Magnetization steps of spins 1 on a ring of 6 diamonds

All 18 sites have spin s = 1. H = Σ J Sᵢ·Sⱼ over 30 bonds:
J = 2 on 1–2, 1–3, 1–17, 1–18, 2–4, 3–4, 4–5, 4–6, 5–7, 6–7, 7–8, 7–9, 8–10, 9–10, 10–11, 10–12, 11–13, 12–13, 13–14, 13–15, 14–16, 15–16, 16–17, 16–18
J = 1 on 2–3, 5–6, 8–9, 11–12, 14–15, 17–18
Bound the lowest energy E(S) of each total spin. With M the total Sᶻ, which M are provably the ground state's in H − hM?

Bounds on E(S) are rounded outwards (lower ones down, upper ones up). Gaps, steps and percentages come from the printed numbers.

The polarized state has E(18) = 24×2 + 6×1 = 54. A magnon Σ uᵢS⁻ᵢ lowers this by ε if εuᵢ = Σⱼ J sⱼ(uᵢ − uⱼ). Here Σⱼ J sⱼ is 8 on {1,4,7,10,13,16} and 5 on {2,3,5,6,8,9,11,12,14,15,17,18}, which leads to ε(ε − 4)(ε − 6)⁶(ε − 8)(ε − 12)(ε² − 12ε + 8)²(ε² − 12ε + 24)² = 0. The largest ε is 12. With each spin split into 2s spins 1/2, magnons are bosons whose hard cores and SᶻSᶻ repulsion (J > 0) only raise the energy, so E(18 − k) ≥ 54 − 12k, and ε is the saturation field. A mode with this ε has u = 2 on {1,4,7,10,13,16} and −1 on {2,3,5,6,8,9,11,12,14,15,17,18}.

For S = 6, split H − M into solvable pieces and their symmetry images, whose minima add up to a lower bound. S(A) sums the spins on the sites A, and a ⊗ b → c gives the sizes of two spins and of their sum. M′ is a piece's own M:
  1.5 S₁·S(2,3,17,18) is least at 1 ⊗ 4 → 3: 1.5×(−5) = −7.5 [6 images]
  0.25 S(1,2,3)² − 0.5M′ is least at spin 0: 0.25×0 − 0.5×0 = 0 [12 images]
Bonds in several pieces get their full J: 1.5 + 0.5 = 2 on 1–2; 2×0.5 = 1 on 2–3 (and bonds equivalent by symmetry). The pieces' fields total 2×0.5 = 1 on every site. Subtract the squares' s(s+1) terms, 18. The sum is −6×7.5 − 18 = −63, so at M = S, E(S) ≥ −63 + S.

A moment bound minimizes ⟨H⟩ requiring only ⟨O†O⟩ ≥ 0 for spin polynomials O of a given degree (at degree 3, scalars and vectors on connected sites), and that S² acts as S(S+1) in the moments used. From degree 2 it also uses two facts about a sector's lowest state: ⟨[H, Sᵢ·Sⱼ×Sₖ]⟩ = 0, and ⟨[O, [H, O]]⟩ ≥ 0 for O = Σ c Sᵢ·Sⱼ. At S = 6 the sizes are 10 (<0.1 s), 303 (0.6 s) and 642 (1 s) moments. Certified bounds on E(S), with the pieces retuned for each S:
S | multiplets | magnons ≥ | pieces ≥ | degree 1 ≥ | degree 2 ≥ | degree 3 ≥ | trial ≤
17 | 17 | 42.000 | 42.000 | −6.001 | 41.384 | 41.986 | 42.000
16 | 153 | 30.000 | 30.000 | −17.334 | 29.425 | 30.177 | 30.324
15 | 951 | 18.000 | 18.000 | −28.001 | 18.126 | 18.904 | 19.181
14 | 4539 | 6.000 | 6.000 | −38.001 | 7.490 | 8.307 | 8.658
13 | 17,595 | −6.000 | −6.000 | −47.334 | −2.480 | −1.635 | −1.238
12 | 57,324 | −18.000 | −18.000 | −56.001 | −11.780 | −10.927 | −10.512
11 | 160,548 | −30.000 | −26.000 | −64.001 | −20.407 | −19.569 | −19.137
10 | 392,598 | −42.000 | −34.000 | −71.334 | −28.353 | −27.560 | −27.130
9 | 847,382 | −54.000 | −42.000 | −78.001 | −35.613 | −34.898 | −34.485
8 | 1,626,322 | −66.000 | −50.000 | −84.001 | −42.179 | −41.577 | −41.195
7 | 2,787,966 | −78.000 | −55.000 | −81.958 | −48.032 | −47.574 | −47.257
6 | 4,276,350 | −90.000 | −57.000 | −79.987 | −52.904 | −52.761 | −52.733
5 | 5,860,206 | −102.000 | −58.000 | −78.101 | −51.852 | −51.633 | −51.307
4 | 7,131,024 | −114.000 | −59.000 | −76.318 | −50.860 | −50.553 | −49.997
3 | 7,596,144 | −126.000 | −60.000 | −74.667 | −49.969 | −49.583 | −48.858
2 | 6,857,307 | −138.000 | −61.000 | −73.189 | −49.204 | −48.752 | −47.915
1 | 4,805,595 | −150.000 | −62.000 | −71.959 | −48.599 | −48.099 | −47.332
0 | 1,730,787 | −162.000 | −63.000 | −71.139 | −48.209 | −47.679 | −47.240

Relative to the spectrum's width, about 54 + 52.733 = 106.733, the worst gaps to the trial energies are 108% for magnons (at S = 0), 15% for pieces (at S = 0), 45% for degree 1 (at S = 17), 1.2% for degree 2 (at S = 2) and 0.78% for degree 3 (at S = 2).

M = S is lowest wherever its trial energy − hS is below the lower bound − hS′ of every other spin S′. That proves these steps below saturation:
  M = 6 between h = 0 and −47.574 + 52.733 = 5.159
  M = 7 between h = −47.257 + 52.761 = 5.504 and −41.577 + 47.257 = 5.68
  M = 15 between h = 19.181 − 8.307 = 10.874 and 30.177 − 19.181 = 10.996
  M = 16 between h = 30.324 − 18.904 = 11.42 and 42 − 30.324 = 11.676
  M = 17 between h = 42 − 30.177 = 11.823 and 54 − 42 = 12
The widest of these, at 1/3 of the full M, spans 43% of the saturation field. With the upper and lower bounds swapped, the same test shows that S = 0, 1, 2, 3, 4 and 5 are never lowest at any h ≥ 0. The table leaves M = 8, 9, 10, 11, 12, 13 and 14 undecided.